Gap of an XYZ ferromagnet at its factorizing field on the stack of kagome layers

Spins ½ sit on the stack of kagome layers (each site has 4 in-plane bonds and 2 interlayer bonds). H sums a term h over the bonds: P + Q on in-plane bonds and 2P + 2Q on interlayer bonds, where P projects on |↑↑⟩ − 3|↓↓⟩ and Q on the singlet. Bound the least nonzero level Δ in the limit of large tori.

All bounds are rounded outwards (lower ones down, upper ones up). The percentage width comes from the printed bounds.

In Pauli matrices, h = 1/2 − (2/5)XX′ − (1/10)YY′ − (1/5)(Z + Z′) on in-plane bonds and h = 1 − (4/5)XX′ − (1/5)YY′ − (2/5)(Z + Z′) on interlayer bonds. The two uniform products of |↑⟩ ± (√3/3)|↓⟩ have zero energy, and overlap by 1/2 per site. This H also governs the second moments of a random circuit of Haar gates on sites of dimension 2.

Upper bounds. Call one ground state's spin 0 and the orthogonal spin 1. Then h on in-plane bonds gives 01 the energy 4/5 and 11 the energy 2/5, with amplitude −1/5 for 01 ↔ 10 and −√3/5 for 01 ↔ 11; h on interlayer bonds gives 01 the energy 8/5 and 11 the energy 4/5, with amplitude −2/5 for 01 ↔ 10 and −2√3/5 for 01 ↔ 11. Waves of a few flips become orthogonal to both ground states on large tori. One flip spread evenly over all sites costs 4 × 3/5 + 2 × 6/5 = 24/5. The normalized uniform waves of one flip, two on in-plane bonds and two on interlayer bonds have the matrix [[24/5,−2√6/5,−4√3/5], [−2√6/5,56/5,0], [−4√3/5,0,52/5]], whose lowest level gives Δ ≤ 4.35. Bloch waves of all configurations within 1, 2, 3 moves of one flip (12, 80, 611 per cell, 0.2 s) give 4.35, 4.29, 4.28, and 90.1% of the best one's weight is on single flips. Allowing up to 4 moves gains nothing in the first 3 digits.

Lower bounds come from H² ≥ γH. In H², products of disjoint bonds are ≥ 0, and adjacent ones obey {h,h′} ≥ −c(h + h′), with c set by the worse parity sector of three spins:
in-plane then in-plane, on ↑↑↑, ↓↓↑, ↓↑↓, ↑↓↓: h + h′ = [[2,−3,0,−3], [−3,14,−5,0], [0,−5,10,−5], [−3,0,−5,14]]/10, {h,h′} = [[1,−9,15,−9], [−9,45,−35,17], [15,−35,25,−35], [−9,17,−35,45]]/50, c = 2/5
in-plane then interlayer, on ↑↑↑, ↓↓↑, ↓↑↓, ↑↓↓: h + h′ = [[3,−3,0,−6], [−3,19,−10,0], [0,−10,15,−5], [−6,0,−5,23]]/10, {h,h′} = [[1,−9,15,−9], [−9,45,−35,17], [15,−35,25,−35], [−9,17,−35,45]]/25, c = 2√2/5 ≤ 0.566
interlayer then interlayer, on ↑↑↑, ↓↓↑, ↓↑↓, ↑↓↓: h + h′ = [[2,−3,0,−3], [−3,14,−5,0], [0,−5,10,−5], [−3,0,−5,14]]/5, {h,h′} = [[2,−18,30,−18], [−18,90,−70,34], [30,−70,50,−70], [−18,34,−70,90]]/25, c = 4/5
Also h² = h on in-plane bonds and h² = 2h on interlayer bonds. So the weakest bonds, the interlayer ones, are left with γ = 2 − 8 × 0.566 − 2 × 4/5 ≈ −4.1, which proves nothing.

Knabe's argument squares the star of bonds at each site, which counts each adjacent pair once and each h² twice. The star of 6 has gap ≥ 0.671. Then the weakest bonds, the interlayer ones, are left with γ = 0.671 + 0.671 − 2 ≈ −0.66, which proves nothing.
The triangles of bonds have gap 6/5. Square each instead, correct the count of h², and pay c for the adjacent pairs left over. Then the weakest bonds, the interlayer ones, are left with γ = 2 − 8 × 0.566 − 2 × 4/5 ≈ −4.1, which proves nothing.

A semidefinite program instead splits H² − γH, sharing out its nearby products and each P and Q among clusters so that every cluster's operator is ≥ 0:
clusters added | shapes so far | unknown weights | Δ ≥ | seconds
three connected sites | 4 | 10 | fails (≈ −3.1) | 0.02
a site with its neighbours and all their mutual bonds | 5 | 24 | 0.552 | 0.2
loops of 3, 4 and 6 sites | 7 | 36 | 0.974 | 0.3
all connected sets of 4 | 19 | 122 | 0.974 | 0.4
all connected sets of 5 | 64 | 701 | 1.51 | 2
two loops with a common bond, up to 7 sites | 68 | 765 | 2.20 | 3
Without the products of disjoint bonds, the last row would give 0.460.

So 2.20 ≤ Δ ≤ 4.28, a width of 49% of the upper bound.